Casimir bounds for Fe₁₀ as a polyhedron of 4 triangles, 4 quadrilaterals and 1 hexagon

Sites 1, 4, 6, 8 are Fe³⁺ (s = 5/2); sites 2, 3, 5, 7, 9, 10 are Fe²⁺ (s = 2). H = Σ J Sᵢ·Sⱼ over 17 bonds (model values, cm⁻¹):
J = 50 on 6–8
J = 10 on 1–7, 2–6, 3–6, 4–5, 8–9, 8–10
J = 6 on 1–2, 1–10, 3–4, 4–9, 5–6, 5–8, 6–7, 7–8
J = 2 on 2–3, 9–10
Bound E₀, the lowest of its 2.0×10⁷ energies, by splitting H into solvable pieces.

Bounds are rounded outwards (lower ones down, upper ones up). Gaps, the slack and its shares come from the printed numbers.

If H is a sum of pieces, E₀ is at least the sum of their lowest eigenvalues. S(A) sums the spins on the sites A, so S(A)² = Σ s(s+1) + 2Σ Sᵢ·Sⱼ. Two such spins of sizes a and b, coupled to c (written a ⊗ b → c), have S(A)·S(B) = [c(c+1) − a(a+1) − b(b+1)]/2. Images are under the 4 symmetries generated by (1 4)(2 3)(5 7)(9 10) and (1 4)(2 9)(3 10)(5 7)(6 8).

Minimizing each bond, E₀ ≥ −8×6×2×(5/2 + 1) − 6×10×2×(5/2 + 1) − 2×2×2×(2 + 1) − 50×(5/2)×(5/2 + 1) = −1217.5. That would need S₆·S(2,3,5,7,8) = −4×7 − 8.75 = −36.75, below its minimum −28.75.

A star is a site with some of its neighbours. A linear program shares the couplings among stars:
  5 S₁·S(2,7,10) ≥ −5×(5/2)×(6 + 1) = −87.5; likewise S₄·S(3,5,9)
  S₂·S(1,3,6) ≥ −2×(7 + 1) = −16; likewise S₃·S(2,4,6), S₉·S(4,8,10) and S₁₀·S(1,8,9)
  3 S₆·S(2,3,8) ≥ −3×(5/2)×(13/2 + 1) = −56.25; likewise S₈·S(6,9,10)
  6 S₆·S(2,7,8) ≥ −6×(5/2)×(13/2 + 1) = −112.5; likewise S₆·S(3,5,8), S₈·S(5,6,9) and S₈·S(6,7,10)
  5 S₁·S₇ ≥ −5×2×(5/2 + 1) = −35; likewise S₄·S₅
  20 S₆·S₈ ≥ −20×(5/2)×(5/2 + 1) = −175
Pairs in several pieces get their full J: 5 + 1 = 6 on 1–2; 2×5 = 10 on 1–7; 2×1 = 2 on 2–3; 6 + 3 + 1 = 10 on 2–6; 20 + 4×6 + 2×3 = 50 on 6–8 (and pairs equivalent by symmetry). So E₀ ≥ −2×87.5 − 4×16 − 2×56.25 − 4×112.5 − 2×35 − 175 = −1046.5. No weights do better: ⟨Sᵢ·Sⱼ⟩ = −5.25 on 1–2, 1–10, 3–4, 4–9; −7 on 1–7, 4–5; −5.75 on 2–3, 9–10; −5 on 2–6, 3–6, 5–6, 5–8, 6–7, 7–8, 8–9, 8–10; −8.75 on 6–8 obeys all such inequalities at this energy. But it makes S(5,6,8)² = 23.5 + 2×(−2×5 − 8.75) = −14, below its minimum 0.

Adding triangles:
  6 S₁·S(2,7,10) ≥ −6×(5/2)×(6 + 1) = −105; likewise S₄·S(3,5,9)
  S(2,3,6)² ≥ (1/2)×(3/2) = 0.75; likewise S(8,9,10)²
  3 S(5,6,8)² ≥ 0; likewise S(6,7,8)²
  8 S₆·S(2,8) ≥ −8×(5/2)×(9/2 + 1) = −110; likewise S₆·S(3,8), S₈·S(6,9) and S₈·S(6,10)
  4 S₁·S₇ ≥ −4×2×(5/2 + 1) = −28; likewise S₄·S₅
  6 S₆·S₈ ≥ −6×(5/2)×(5/2 + 1) = −52.5
Pairs in several pieces get their full J: 6 + 4 = 10 on 1–7; 8 + 2 = 10 on 2–6; 4×8 + 3×6 = 50 on 6–8 (and pairs equivalent by symmetry). Subtract the squares' s(s+1) terms, 14×8.75 + 10×6 = 182.5. So E₀ ≥ −2×105 + 2×0.75 − 4×110 − 2×28 − 52.5 − 182.5 = −939.5. Bicliques such as S(1,6)·S(2,7) gain nothing.

S(A)², S(B)² and S(A)·S(B) commute, so mixed pieces are solvable too, bonded or not:
  6 S₁·S(2,7,10) + 1.4 S(2,7,10)² is least at 5/2 ⊗ 5 → 5/2: 6×(−15) + 1.4×30 = −48 [2 images]
  4.4 S(5,7)·S(6,8) + 12 S(6,8)² is least at 4 ⊗ 0 → 4: 4.4×0 + 12×0 = 0
  5 S₆·S(2,3,8) + S(2,3,8)² is least at 5/2 ⊗ 11/2 → 3: 5×(−16.25) + 35.75 = −45.5 [2 images]
  −2.8 S₂·S(7,8) + 0.8 S(7,8)² is least at 2 ⊗ 7/2 → 11/2: −2.8×7 + 0.8×15.75 = −7 [4 images]
  −1.4 S₂·S(8,10) + 0.5 S(8,10)² is least at 2 ⊗ 5/2 → 9/2: −1.4×5 + 0.5×8.75 = −2.625 [4 images]
  4 S₆·S(2,8) + 1.1 S(2,8)² is least at 5/2 ⊗ 9/2 → 2: 4×(−13.75) + 1.1×24.75 = −27.775 [4 images]
  4 S₁·S₇ ≥ −4×2×(5/2 + 1) = −28; likewise S₄·S₅
Pairs in several pieces get their full J: 6 + 4 = 10 on 1–7; 5 + 4 + 1 = 10 on 2–6; 2.8 − 2.8 = 0 on 2–7; 2.2 + 2 − 1.4 − 2.8 = 0 on 2–8; 2.8 − 2×1.4 = 0 on 2–10; 4.4 + 1.6 = 6 on 5–6; 24 + 2×5 + 4×4 = 50 on 6–8 (and pairs equivalent by symmetry). Subtract the squares' s(s+1) terms, 35.6×8.75 + 22×6 = 443.5. So E₀ ≥ −2×48 − 2×45.5 − 4×7 − 4×2.625 − 4×27.775 − 2×28 − 443.5 = −836.1.

Any state's mean energy bounds E₀ from above. A collinear state with 2, 3, 4, 7, 8 down frustrates 1–10, 2–3, 3–4, 5–6, 7–8, 9–10 and gives −312.5 − 6×50 − 4×30 + 2×8 + 4×30 = −596.5. In a coupled state Sᵢ acts as gᵢS(A) (projection theorem), with g = 1 at first. Joining A to B adds the energy K times the product S(A)·S(B), where K = Σ J gᵢgⱼ over the bonds between them:
  Align S(9,10) to 4: g = 1/2, inner bonds 2×4 = 8.
  S₁ with S₇, 5/2 ⊗ 2 → 1/2: product (0.75 − 8.75 − 6)/2 = −7, K = 10, energy −70; g scales by (8.75 − 7)/0.75 = 7/3 and −4/3.
  S(1,7) with S₂, 1/2 ⊗ 2 → 3/2: product (3.75 − 0.75 − 6)/2 = −1.5, K = 6×(7/3) = 14, energy −21; g scales by (0.75 − 1.5)/3.75 = −1/5 and 6/5.
  S(1,2,7) with S₈, 3/2 ⊗ 5/2 → 4: product (20 − 3.75 − 8.75)/2 = 3.75, K = 6×(4/15) = 1.6, energy 6; g scales by (3.75 + 3.75)/20 = 3/8 and 5/8.
  S₄ with S₅, 5/2 ⊗ 2 → 1/2: product (0.75 − 8.75 − 6)/2 = −7, K = 10, energy −70; g scales by (8.75 − 7)/0.75 = 7/3 and −4/3.
  S₃ with S(4,5), 2 ⊗ 1/2 → 3/2: product (3.75 − 6 − 0.75)/2 = −1.5, K = 6×(7/3) = 14, energy −21; g scales by (6 − 1.5)/3.75 = 6/5 and −1/5.
  S(1,2,7,8) with S(3,4,5), 4 ⊗ 3/2 → 11/2: product (35.75 − 20 − 3.75)/2 = 6, K = 2×(9/20)×(6/5) + 6×(4/15)×(5/8) = 2.08, energy 12.48; g scales by (20 + 6)/35.75 = 8/11 and 3/11.
  S(1…5,7,8) with S₆, 11/2 ⊗ 5/2 → 3: product (12 − 35.75 − 8.75)/2 = −16.25, K = 2×10×(18/55) + 2×6×(4/55) + 50×(5/11) = 1658/55, energy −10777/22; g scales by (35.75 − 16.25)/12 = 13/8 and −5/8.
  S(1…8) with S(9,10), 3 ⊗ 4 → 1: product (2 − 12 − 20)/2 = −15, K = 2×6×(−91/440)×(1/2) + 2×10×(1/2)×(65/88) = 338/55, energy −1014/11.
So E₀ ≤ 8 − 2×70 − 2×21 + 6 + 12.48 − 10777/22 − 1014/11 < −737.56, with S = 1.

method | certified E₀ | relative gap to −776.14
17 bonds | ≥ −1217.50 | 57%
+ 84 stars | ≥ −1046.50 | 35%
+ 4 triangles | ≥ −939.50 | 21%
+ 5 bicliques | ≥ −939.50 | 21%
19 pieces as above | ≥ −836.10 | 7.7%
best mixed pieces found (1 s) | ≥ −828.71 | 6.8%
SDP, ⟨O†O⟩ ≥ 0 for O linear in the spins (16 moments, <0.1 s) | ≥ −925.22 | 19%
SDP, O quadratic (308 moments, 0.3 s) | ≥ −786.28 | 1.3%
collinear | ≤ −596.50 | 23%
coupled | ≤ −737.56 | 5.0%
matrix-product state (80 multiplets kept, S = 3, 6 s) | ≤ −776.14 | 0

Uncertified ⟨Sᵢ·Sⱼ⟩, averaged over images, in the matrix-product state (coupled state in brackets): −3.58 (−0.97) on 1–2, −6.43 (−7.00) on 1–7, 3.28 (3.62) on 2–3, −4.45 (−5.43) on 2–6, −0.62 (−0.09) on 5–6, −7.63 (−7.39) on 6–8. The last split's slack, −776.14 + 836.1 = 59.96, divides among its pieces by how far their means in that state (from unrounded correlations) exceed their minima:
piece | mean | minimum | share with images
4.4 S(5,7)·S(6,8) + 12 S(6,8)² | 15.8 | 0 | 26%
4 S₆·S(2,8) + 1.1 S(2,8)² | −24.86 | −27.775 | 19%
−1.4 S₂·S(8,10) + 0.5 S(8,10)² | −0.1 | −2.625 | 17%
−2.8 S₂·S(7,8) + 0.8 S(7,8)² | −5.25 | −7 | 12%
5 S₆·S(2,3,8) + S(2,3,8)² | −42.2 | −45.5 | 11%
4 S₁·S₇ | −25.7 | −28 | 8%
6 S₁·S(2,7,10) + 1.4 S(2,7,10)² | −45.9 | −48 | 7%